The best shape of cluster for the mass-imbalanced Hubbard model on the triangular lattice at n = 1

Spin-½ electrons move on an infinite two-dimensional lattice. The bond vectors, in the lattice basis, are (1,0), (0,1), (1,1). Each site has six bonds.

  H = Σ_bonds [−t↑ T↑_ij − t↓ T↓_ij] + Σ_sites U d_i,

with T↑_ij = c†_i↑ c_j↑ + h.c., T↓_ij = c†_i↓ c_j↓ + h.c., n_i = n_i↑ + n_i↓ and d_i = n_i↑ n_i↓. Here t↑ = 1, t↓ = 0.4 and U = 2. There is n = 1 electron per site, with any magnetization, and e is the ground-state energy per site.

Which of these clusters of five sites gives the highest lower bound on e? Sites are named by position, so 10 is the site at (1,0).
  (a) 01 02 10 11 22
  (b) 00 01 10 12 21
  (c) 00 01 02 10 12
  (d) 00 01 02 11 22
  (e) 00 01 02 10 11
  (f) 00 01 10 11 22
  (g) 00 01 11 21 22
  (h) 00 01 02 11 12

Bounds are rounded outwards (lower ones down, upper ones up), and a tiny safety margin can shift even round values. Gaps come from the printed numbers.

Averaging a ground state over the lattice's symmetries keeps its energy and gives equivalent terms equal means. So if a cluster operator h has the same total coefficient, for each type of term, as one cell of H − μ Σ n_i, then e − μ = ⟨h⟩, which is at least the lowest level λ of h over all sectors of particle number and Sᶻ. Each bound has its own best μ, and a cluster's means refer to a mixture of the lowest states of h with the right density. A cell has three bonds, so with the sites numbered as listed, equal weights are:
cluster | bonds | shape | weight of a bond | of a site
(a) | 12 14 34 45 | tree | 3/4 | 1/5
(b) | 12 13 24 35 | path | 3/4 | 1/5
(c) | 12 14 23 25 35 | triangle, two dangling sites | 3/5 | 1/5
(d) | 12 14 23 24 45 | triangle, two dangling sites | 3/5 | 1/5
(e) | 12 14 15 23 25 45 | two triangles, one dangling site | 1/2 | 1/5
(f) | 12 13 14 24 34 45 | two triangles, one dangling site | 1/2 | 1/5
(g) | 12 13 23 34 35 45 | two triangles | 1/2 | 1/5
(h) | 12 14 23 24 25 35 45 | three triangles | 3/7 | 1/5

Upper bounds come from trial states. Uncorrelated sites, filled at random so as to minimize just the on-site terms, have energy 0. A Hartree–Fock state (local spins up to 0.08, a net spin of 0.08 per site) gives e ≤ −0.9032. Separate strips holding 5/6 of the bonds, in matrix-product states of bond dimension 50, give e ≤ −0.7239. A gap is the distance from a lower bound to −0.9032, relative to the energy 0.9032 gained over the uncorrelated sites.

Each bound is at its best μ. N lists the particle numbers in one optimal mixture, with uncertified probabilities.
cluster | equal weights | optimized weights | gap | N | seconds
(a) | −2.3293 | −1.9759 | 119% | 2 (0.014), 3 (0.045), 4 (0.072), 5 (0.713), 6 (0.110), 7 (0.043), others (0.003) | 0.6
(b) | −2.4347 | −2.3359 | 159% | 4 (0.11), 5 (0.78), 6 (0.11) | 0.3
(c) | −2.1112 | −1.7798 | 97% | 4 (0.10), 5 (0.80), 6 (0.10) | 0.5
(d) | −2.0140 | −1.7656 | 95% | 4 (0.20), 5 (0.60), 6 (0.20) | 0.4
(e) | −1.7666 | −1.5114 | 67% | 4 (0.145), 5 (0.711), 6 (0.144) | 0.5
(f) | −1.6775 | −1.5005 | 66% | 4 (0.09), 5 (0.82), 6 (0.09) | 0.5
(g) | −1.8417 | −1.6506 | 83% | 5 | 0.2
(h) | −1.6010 | −1.4601 | 62% | 5 | 0.3

Cluster (h) is best either way. Here a cluster with more bonds always gives the better optimized bound. Reweighting helps (a) most, by 0.3534.

The weights of (b), at μ = 1, round to
  h = −0.81(T↓_12 + T↓_13)/2 − 0.39(T↓_24 + T↓_35)/2 − 2.02(T↑_12 + T↑_13)/2 − 0.98(T↑_24 + T↑_35)/2 + 0.75 d_1 + 1.29(d_2 + d_3)/2 − 0.04(d_4 + d_5)/2 − 0.38 n_1 − 0.64(n_2 + n_3)/2 + 0.02(n_4 + n_5)/2.
With 0, 1, 2, … electrons the lowest levels are about 0.00, −1.84, −2.58, −3.15, −3.336, −3.336, −3.336, −3.15, −2.57, −1.84, 0.00. The proved minimum gives e ≥ −3.3363 + 1 = −2.3363. A separate certificate, not shown, has less rounded coefficients, and its own minimum over all particle numbers gives −2.3359.

The weights of (f), at μ = 1.57, round to
  h = −0.43(T↓_12 + T↓_13)/2 − 0.33 T↓_14 − 0.43(T↓_24 + T↓_34)/2 − 0.01 T↓_45 − 0.96(T↑_12 + T↑_13)/2 − 0.54 T↑_14 − 1.29(T↑_24 + T↑_34)/2 − 0.21 T↑_45 + 0.58 d_1 + 0.5(d_2 + d_3)/2 + 0.96 d_4 − 0.04 d_5 − 0.57 n_1 − 0.33(n_2 + n_3)/2 − 0.71 n_4 + 0.04 n_5.
The levels are about 0.00, −1.93, −2.89, −3.03, −3.079, −3.074, −3.068, −3.061, −2.83, −2.25, −1.14. The proved minimum gives e ≥ −3.0794 + 1.57 = −1.5094. A separate certificate with less rounded coefficients gives −1.5005.

For (h), at μ = 1.53, h is the sum over rows of the coefficient times the average of the operators.
operators | equal share | mean at equal shares (uncertified) | optimized coefficient, rounded
T↑_ij, total −3:
  T↑_12, T↑_23 | 2/7 | 0.40 | −0.87
  T↑_14, T↑_35 | 2/7 | 0.75 | −0.52
  T↑_24, T↑_25 | 2/7 | 0.52 | −1.1
  T↑_45 | 1/7 | 0.16 | −0.51
T↓_ij, total −1.2:
  T↓_12, T↓_23 | 2/7 | 0.69 | −0.22
  T↓_14, T↓_35 | 2/7 | 0.40 | −0.15
  T↓_24, T↓_25 | 2/7 | 0.08 | −0.57
  T↓_45 | 1/7 | 0.64 | −0.26
d_i, total 2:
  d_1, d_3 | 2/5 | 0.24 | 0.39
  d_2 | 1/5 | 0.15 | 0.75
  d_4, d_5 | 2/5 | 0.20 | 0.86
n_i, total −1.53:
  n_1, n_3 | 2/5 | 1.06 | −0.16
  n_2 | 1/5 | 0.86 | −0.62
  n_4, n_5 | 2/5 | 1.01 | −0.75
The levels are about 0.00, −1.76, −2.65, −2.88, −2.985, −2.993, −2.984, −2.82, −2.63, −1.94, −1.06. The proved minimum gives e ≥ −2.9928 + 1.53 = −1.4628. A separate certificate with less rounded coefficients gives −1.4601. Equal weights let ⟨T↓_12⟩ exceed ⟨T↓_24⟩ by 0.61, and the optimum brings both to about 0.41.

The gap 0.5569 of (h) splits among the terms of H by the difference of their uncertified means:
term | coefficient per site | mean in the bound | in the best trial state | part of the gap
T↑_ij | −3 | 0.458 | 0.343 | 0.345
T↓_ij | −1.2 | 0.405 | 0.302 | 0.124
d_i | 2 | 0.200 | 0.244 | 0.088

Two shapes can share H, each adding its own λ. Pairing (h) with (a), (b), (c), (d), (e), (f) or (g) gains nothing at this precision.

Result: −1.4601 ≤ e ≤ −0.9032, a gap of 62%. The lower bound comes from the separate certificate for cluster (h).

With U set to zero, the optimized bounds become (a) −2.4249, (b) −2.8001, (c) −2.2188, (d) −2.2148, (e) −1.9210, (f) −1.9210, (g) −2.1001 and (h) −1.8980, so the lead is unchanged.